Weighted cluster bounds for the extended Hubbard model on the face-centred cubic lattice at n = 1

Spin-½ electrons move on an infinite three-dimensional lattice. The bond vectors, in the lattice basis, are (1,0,0), (0,1,0), (0,0,1), (1,0,−1), (1,−1,0), (0,1,−1). Each site has twelve bonds.

  H = Σ_bonds [−t T_ij + V q_i q_j] + Σ_sites (U/2) q_i²,

with T_ij = Σ_σ (c†_iσ c_jσ + h.c.) and q_i = n_i − 1. Here t = 1, V = 3 and U = 6. There is n = 1 electron per site, and e is the ground-state energy per site. How well do clusters of 2 to 8 sites bound e from below?

Bounds are rounded outwards (lower ones down, upper ones up), and levels are rounded down unless marked “about”. Unless stated otherwise, gaps and percentages come from the printed numbers.

Single bonds. Sharing each site's terms equally among its bonds writes H as a sum of two-site operators h.
  6 per cell: h = −T_12 + 3 q_1 q_2 + 0.25(q_1² + q_2²). Its covalent and even ionic singlets form [[0, −2], [−2, −2.5]]. With N = 0 to 4 electrons the lowest levels are 3.5, −0.75, −1.25 − 0.25√89 ≥ −3.6085, −0.75 and 3.5.
A bond holds N = 2 on average, and that level lies on the levels' lower convex hull, so e ≥ 6 × [−3.6085] = −21.6510.

Upper bounds come from trial states. Uncorrelated sites, filled at random so as to minimize just the on-site terms, have energy 0. A Hartree–Fock state in a doubled cell (densities that differ by up to 1.88 on equivalent sites) gives e ≤ −3.4909. Separate rods holding 13/24 of the bonds, in matrix-product states of bond dimension 50, give e ≤ −1.4329. A gap is the distance from a lower bound to −3.4909, relative to the energy 3.4909 gained over the uncorrelated sites.

Anderson's clusters. Averaging a ground state over the lattice's symmetries keeps its energy and gives equivalent terms equal means. So if a cluster operator h has the same total coefficient, for each type of term, as one cell of H − μ Σ q_i, then e = ⟨h⟩, which is at least the lowest level λ of h over all sectors of particle number and Sᶻ. Each bound has its own best μ, and a cluster's means refer to a mixture of the lowest states of h with the right density. The table gives the lower bound on e when each total is shared equally, and when the shares are optimized. Sites are named by position, so 100 is the site at (1,0,0).
row | sites | shape | bonds | largest sector | equal weights | optimized | gap | seconds
(a) | 000 001 010 | triangle | 3 | 9 | −9.0377 | −9.0377 | 159% | <0.1
(b) | 000 001 010 100 | complete graph | 6 | 36 | −6.3198 | −6.3198 | 81% | <0.1
(c) | 010 011 100 101 110 | four triangles | 8 | 100 | −8.1477 | −6.4495 | 85% | 0.1
(d) | 001 002 010 011 101 | five triangles | 8 | 100 | −7.5207 | −5.6690 | 62% | 0.2
(e) | 001 010 011 100 101 110 | eight triangles | 12 | 400 | −6.0708 | −6.0708 | 74% | 0.2
(f) | 011 012 021 101 110 111 | eight triangles | 11 | 400 | −6.2719 | −5.0164 | 44% | 0.4
(g) | 001 002 010 011 100 101 110 | eleven triangles | 15 | 1225 | −5.4298 | −4.9356 | 41% | 1
(h) | 011 012 020 021 101 110 111 | ten triangles | 14 | 1225 | −6.1564 | −4.8288 | 38% | 2
(i) | 002 003 011 012 101 102 110 111 | 14 triangles | 18 | 4900 | −5.2345 | −4.8316 | 38% | 4
(j) | 010 011 012 020 021 101 110 111 | 13 triangles | 17 | 4900 | −5.6134 | −4.5589 | 31% | 11
With equal weights (c), (d), (h) and (j) each lose to some smaller cluster. Optimized, (f) with 6 sites beats every equal-weight row. At equal size, optimized (f) beats (e), (h) beats (g) and (j) beats (i) despite having fewer bonds.

Number the sites as listed, from 1. Row (c) has bonds 12 13 15 24 25 34 35 45. Its optimized weights, at μ = −0.17, round to
  h = −2.61(T_12 + T_13 + T_24 + T_34)/4 − 3.39(T_15 + T_25 + T_35 + T_45)/4 + 1.68(q_1² + q_2² + q_3² + q_4²)/4 + 1.32 q_5² + 5.68(q_1 q_2 + q_1 q_3 + q_2 q_4 + q_3 q_4)/4 + 12.32(q_1 q_5 + q_2 q_5 + q_3 q_5 + q_4 q_5)/4 + 0.38(q_1 + q_2 + q_3 + q_4)/4 − 0.21 q_5.
With 0, 1, 2, … electrons the lowest levels are about 20.83, 6.55, −5.04, −6.18, −6.446, −6.448, −6.454, −5.44, −3.69, 7.41, 21.17. The proved minimum gives e ≥ −6.4540. A separate certificate, not shown, has less rounded coefficients, and its own minimum over all particle numbers gives −6.4495.

Row (d) has bonds 12 13 14 15 24 25 34 45. Its optimized weights, at μ = 2.26, round to
  h = −3(T_12 + T_15 + T_24 + T_45)/4 − 1.71(T_13 + T_34)/2 − 0.79 T_14 − 0.5 T_25 + 0.88(q_1² + q_4²)/2 + 2.06(q_2² + q_5²)/2 + 0.06 q_3² + 11.01(q_1 q_2 + q_1 q_5 + q_2 q_4 + q_4 q_5)/4 + 0.76(q_1 q_3 + q_3 q_4)/2 + 3.22 q_1 q_4 + 3.01 q_2 q_5 − 1.42(q_1 + q_4)/2 − 0.68(q_2 + q_5)/2 − 0.16 q_3.
The levels are about 23.26, 10.93, 0.85, −3.38, −5.673, −5.672, −5.666, −3.54, 0.72, 8.77, 18.74. The proved minimum gives e ≥ −5.6726. A separate certificate with less rounded coefficients gives −5.6690.

Row (f) has bonds 12 13 14 15 16 23 26 36 45 46 56. Its optimized weights, at μ = 0.94, round to
  h = −4.97(T_12 + T_13 + T_14 + T_15 + T_26 + T_36 + T_46 + T_56)/8 − 0.61 T_16 − 0.42(T_23 + T_45)/2 + 1.24(q_1² + q_6²)/2 + 1.76(q_2² + q_3² + q_4² + q_5²)/4 + 11.77(q_1 q_2 + q_1 q_3 + q_1 q_4 + q_1 q_5 + q_2 q_6 + q_3 q_6 + q_4 q_6 + q_5 q_6)/8 + 3.57 q_1 q_6 + 2.66(q_2 q_3 + q_4 q_5)/2 − 0.69(q_1 + q_6)/2 − 0.25(q_2 + q_3 + q_4 + q_5)/4.
The levels are about 21.94, 10.44, 0.90, −3.05, −5.012, −4.95, −5.018, −5.018, −5.018, −2.56, 1.14, 9.72, 20.06. The proved minimum gives e ≥ −5.0180. A separate certificate with less rounded coefficients gives −5.0164.

Row (i) has bonds 12 13 14 15 16 24 26 34 35 37 38 46 48 56 57 58 68 78. In its certificate, at μ = 0, h is the sum over rows of the coefficient times the average of the operators.
operators | equal share | mean at equal shares (uncertified) | optimized coefficient, rounded
T_ij, total −6:
  T_12, T_24, T_26, T_37, T_57, T_78 | 1/3 | 0.71 | −1
  T_13, T_15, T_34, T_48, T_56, T_68 | 1/3 | 0.31 | −2.79
  T_14, T_16, T_35, T_38, T_46, T_58 | 1/3 | 0.43 | −2.21
q_i², total 3:
  q_1², q_3², q_4², q_5², q_6², q_8² | 3/4 | 0.78 | 1.85
  q_2², q_7² | 1/4 | 0.65 | 1.15
q_i q_j, total 18:
  q_1 q_2, q_2 q_4, q_2 q_6, q_3 q_7, q_5 q_7, q_7 q_8 | 1/3 | −0.22 | 6.72
  q_1 q_3, q_1 q_5, q_3 q_4, q_4 q_8, q_5 q_6, q_6 q_8 | 1/3 | −0.29 | 2.55
  q_1 q_4, q_1 q_6, q_3 q_5, q_3 q_8, q_4 q_6, q_5 q_8 | 1/3 | −0.25 | 8.73
q_i, total 0:
  q_1, q_3, q_4, q_5, q_6, q_8 | 3/4 | −0.09 | −0.39
  q_2, q_7 | 1/4 | 0.27 | 0.39
The levels are about 21.00, 14.05, 7.76, 3.62, −0.35, −2.35, −4.11, −4.75, −4.832, −4.33, −3.24, −1.42, 0.87, 5.14, 9.52, 15.04, 21.00. The proved minimum gives e ≥ −4.8319. A separate certificate with less rounded coefficients gives −4.8316. Equal weights let ⟨T_12⟩ exceed ⟨T_13⟩ by 0.40, and the optimum brings both to about 0.50.

Reweighting (i) gains 0.4029, or 23% of its gap at equal weights. By the unrounded bounds of separate runs, reweighting only q_i q_j gives 31% of that gain, only T_ij gives 19%, only q_i gives 13% and only q_i² gives 5%. Reweighting all but q_i q_j gives 43%, all but T_ij gives 45%, all but q_i gives 73% and all but q_i² gives 96%.

The gap 1.3407 of (i) splits among the terms of H by the difference of their uncertified means:
term | coefficient per site | mean in the bound | in the best trial state | part of the gap
T_ij | −6 | 0.499 | 0.153 | 2.076
q_i² | 3 | 0.745 | 0.944 | 0.597
q_i q_j | 18 | −0.226 | −0.300 | −1.332

Result: −4.5589 ≤ e ≤ −3.4909, a gap of 31%. The lower bound comes from row (j), by a separate certificate that is not shown.